The anatomy of a DQG certificate for methylmagnesium chloride (CH₃MgCl), (10e, 10o)

The model geometry is C3v, with these bond lengths in Å: Mg–C 2.08; Mg–Cl 2.21; each C–H 1.10. Angles: C–Mg–Cl 180°, H1–C–Mg 111°. H is the Coulomb Hamiltonian of 10 electrons in the 10 natural orbitals of a ¹A′ CASSCF/def2-SVP solution, with 14 inner orbitals (12 a′, 2 a″) kept full. This finite model is defined by its integrals in double precision, and its lower bounds say nothing about the continuum.

Orbitals (Cs labels; main atomic weights; outer means beyond the valence shells):
1 (a″): Cl 3p
2 (a′): on Cl; Cl 3p 86%, Cl 3s 8%
3 (a′): σ(C–H); H 1s 45%, C 2s 28%
4 (a′): σ(C–H3); C 2p 55%, H3 1s 30%
5 (a″): σ(C–H1, C–H2); C 2p 55%, H1/H2 1s 45%
6 (a′): σ*(C–H); H 1s 50%, C 2s 34%
7 (a′): σ*(C–H3); C 2p 38%, H3 1s 33%, non-valence 11%
8 (a″): σ*(C–H1, C–H2); H1/H2 1s 49%, C 2p 38%, non-valence 11%
9 (a′), 10 (a″): outer Cl d

The determinant Φ with occupations |2222200000⟩ lies at −698.5522 hartree. E is H's lowest singlet eigenvalue, in millihartree (mEh) from there, and −E will be called the correlation energy. Which spin and symmetry blocks of the D, Q and G conditions carry the lower bound, and which squares hold its slack?

Energy bounds are rounded outwards (lower ones down, upper ones up). The gaps and percentages that follow come from the printed numbers, except the channels' shares in Φ and Ψ, which are rounded to add up to 100%.

⟨H⟩ is linear in the one- and two-electron density matrices (the moments), so its minimum under conditions that every state obeys is a lower bound, here certified in interval arithmetic. The minimizing moments are called the optimum. With annihilators a, occupations n = a†a and their total N, ⟨B†B⟩ ≥ 0 for any linear combination B of monomials aa (D), a†a† (Q) or a†a (G). The moments are spin-invariant, and obey the sum rules ⟨X(N − 10)⟩ = ⟨XS_z⟩ = 0 for X = 1 or a†a. So the 10 electrons form 15 singlet and 30 triplet pairs, as do the 10 holes. The singlet operators are P(p,q) = (a_p↑a_q↓ + a_q↑a_p↓)/√2, P(p,p) = a_p↑a_p↓ and C(p,q) = (a†_p↑a_q↑ + a†_p↓a_q↓)/√2, and the triplets are represented by R(p,q) = a_p↑a_q↑ and M(p,q) = a†_p↑a_q↓. Each condition thus splits into a singlet and a triplet channel, which are matrices with a row for each operator.

Full CI (9,772 ¹A′ functions) gives a state Ψ with the leading weights |2222200000⟩ 0.959, |1122200011⟩ 0.0051, |2212110100⟩ 0.0049, |2211211000⟩ 0.0049, |2220202000⟩ 0.0039, |2222000200⟩ 0.0039 and occupations 1.989, 1.986, 1.983, 1.980, 1.980, 0.020, 0.019, 0.019, 0.013, 0.013. Ψ proves E ≤ −81.65 and is numerically exact, so a lower bound's gap to that is its own slack. DQG gives E ≥ −85.38 in 2.5 s, a gap of 3.73 mEh, or 4.6% of the correlation energy.

The multipliers found write H − L = Σ w B†B, with L the bound and w ≥ 0 in mEh, up to the sum rules and the spin average. So in Φ the squares add up to −L = 85.38 mEh. These are the largest, with the leading terms of each normalized B (all such details are uncertified).
block | terms of B that annihilate Φ | its other terms | w | ⟨B†B⟩ in Φ | product
G singlet A′ | 0.51 C(3,6) + 0.48 C(4,7) + 0.48 C(5,8) + … | 0.13 C(2,2) + 0.09 C(1,1) + 0.08 C(7,4) + 0.08 C(8,5) − 0.08 C(4,4) + … | 1033 | 0.023 | 23.8
G singlet A′ | 0.68 C(2,9) + 0.56 C(1,10) + 0.21 C(3,6) + … | 0.14 C(1,1) + 0.09 C(2,2) − 0.08 C(5,5) − 0.08 C(3,3) + 0.07 C(9,2) + … | 814 | 0.015 | 12.2
G singlet A′ | 0.36 C(9,9) + 0.36 C(10,10) − 0.26 C(6,6) + … | 0.35 C(2,2) + 0.33 C(1,1) − 0.24 C(3,3) − 0.22 C(4,4) − 0.22 C(5,5) + … | 2410 | 0.0041 | 9.88
G triplet A′ | 0.56 M(3,6) + 0.56 M(4,7) + 0.55 M(5,8) + … | −0.07 M(7,4) − 0.07 M(8,5) − 0.07 M(6,3) | 602 | 0.014 | 8.43
That is 64% of the sum.

In Ψ they add up to the gap, and the bound would be exact if every B annihilated Ψ. These are the largest there.
block | terms of B that annihilate Φ | its other terms | w | ⟨B†B⟩ in Ψ | product
G singlet A″ | 0.51 C(7,8) − 0.51 C(8,7) + 0.49 C(4,5) + … | none above 0.01 | 149 | 0.0021 | 0.313
G singlet A′ | 0.57 C(7,6) + 0.56 C(4,3) − 0.39 C(3,4) + … | −0.14 C(4,4) + 0.14 C(5,5) | 88.4 | 0.0025 | 0.221
G triplet A″ | 0.46 M(5,6) + 0.35 M(3,8) + 0.31 M(3,5) + … | −0.04 M(6,5) − 0.03 M(8,3) − 0.02 M(8,4) − 0.02 M(7,5) | 680 | 0.00031 | 0.211
G singlet A″ | 0.54 C(3,5) + 0.53 C(6,8) + 0.27 C(8,6) + … | 0.01 C(6,5) + 0.01 C(8,3) | 852 | 0.00025 | 0.213
That is 26% of the sum.

Each channel's share of those two sums, over all its squares before rounding, and the bound without it:
channel | rows | in Φ | in Ψ | E ≥ without it | factor on the gap
D singlet | 55 | 7% | 7% | −88.61 | ×1.87
D triplet | 45 | < 1% | < 1% | −85.38 | ×1.00
Q singlet | 55 | 9% | 10% | −88.76 | ×1.91
Q triplet | 45 | < 1% | 4% | −85.53 | ×1.04
G singlet | 100 | 67% | 59% | −1498 | ×380
G triplet | 100 | 17% | 20% | −96.86 | ×4.08

Without the G singlet, the optimum violates G, for example on orbitals 1 [Cl 3p], 3 [σ(C–H)] and 6 [σ*(C–H)]. Take B₁ = a†₁↑a₃↑ and B₂ = a†₁↑a₆↑.
rounded mean of | Ψ | optimum
B₁†B₁ = (1−n₁↑)n₃↑ = n₃↑ − n₁↑n₃↑ | 0.006 | 0.206
B₂†B₂ = (1−n₁↑)n₆↑ = n₆↑ − n₁↑n₆↑ | 0.000 | −0.027
B₁†B₂ = (1 − n₁↑)a†₃↑a₆↑ | 0.000 | −0.208
The last column's −0.027 for B₂ is already impossible, and the cross term makes it worse. For B = B₁ + B₂, ⟨B†B⟩ = 0.206 − 0.027 − 2×0.208 = −0.237, against 0.006 in Ψ.

Without the G triplet, the optimum violates G, for example on orbital 2 [on Cl]. For B = a†₂↑a₂↓, B†B = (1−n₂↑)n₂↓ = n₂↓ − n₂↑n₂↓ has the mean 0.003 in Ψ, but −0.006 in that optimum.

Without the Q singlet, the optimum violates Q, for example on orbitals 3 [σ(C–H)] and 6 [σ*(C–H)]. Take B₁ = a†₆↑a†₆↓ and B₂ = a†₃↑a†₃↓.
rounded mean of | Ψ | optimum
B₁†B₁ = (1−n₆↑)(1−n₆↓) = 1 − n₆↑ − n₆↓ + n₆↑n₆↓ | 0.9843 | 0.9861
B₂†B₂ = (1−n₃↑)(1−n₃↓) = 1 − n₃↑ − n₃↓ + n₃↑n₃↓ | 0.0033 | 0.0018
B₁†B₂ = a₆↓a₆↑a†₃↑a†₃↓ = a†₃↑a†₃↓a₆↓a₆↑ | −0.0506 | −0.0643
In the last column the cross term's size exceeds the Cauchy–Schwarz limit √(0.9861×0.0018) = 0.0421. For B = B₁ + 11B₂, ⟨B†B⟩ = 0.9861 + 121×0.0018 − 22×0.0643 = −0.2107, against 0.2704 in Ψ.

Without the D singlet, the optimum violates D, for example on orbitals 3 [σ(C–H)] and 6 [σ*(C–H)]. Take B₁ = a₃↓a₃↑ and B₂ = a₆↓a₆↑.
rounded mean of | Ψ | optimum
B₁†B₁ = n₃↑n₃↓ | 0.986 | 0.988
B₂†B₂ = n₆↑n₆↓ | 0.004 | 0.002
B₁†B₂ = a†₃↑a†₃↓a₆↓a₆↑ | −0.051 | −0.070
In the last column the cross term's size exceeds the Cauchy–Schwarz limit √(0.988×0.002) = 0.044. For B = B₁ + 10B₂, ⟨B†B⟩ = 0.988 + 100×0.002 − 20×0.070 = −0.212, against 0.366 in Ψ.

Without the Q triplet, the optimum violates Q, for example on orbitals 1 [Cl 3p] and 4 [σ(C–H3)]. For B = a†₁↑a†₄↑, B†B = (1−n₁↑)(1−n₄↑) = 1 − n₁↑ − n₄↑ + n₁↑n₄↑ has the mean 0.0001 in Ψ, but −0.0005 in that optimum.

Dropping a single symmetry block of G gives these lower bounds, and factors on the gap.
symmetry | rows | singlet | triplet
A′ | 52 | −1492 (×378) | −96.54 (×3.99)
A″ | 48 | −113.3 (×8.49) | −85.84 (×1.12)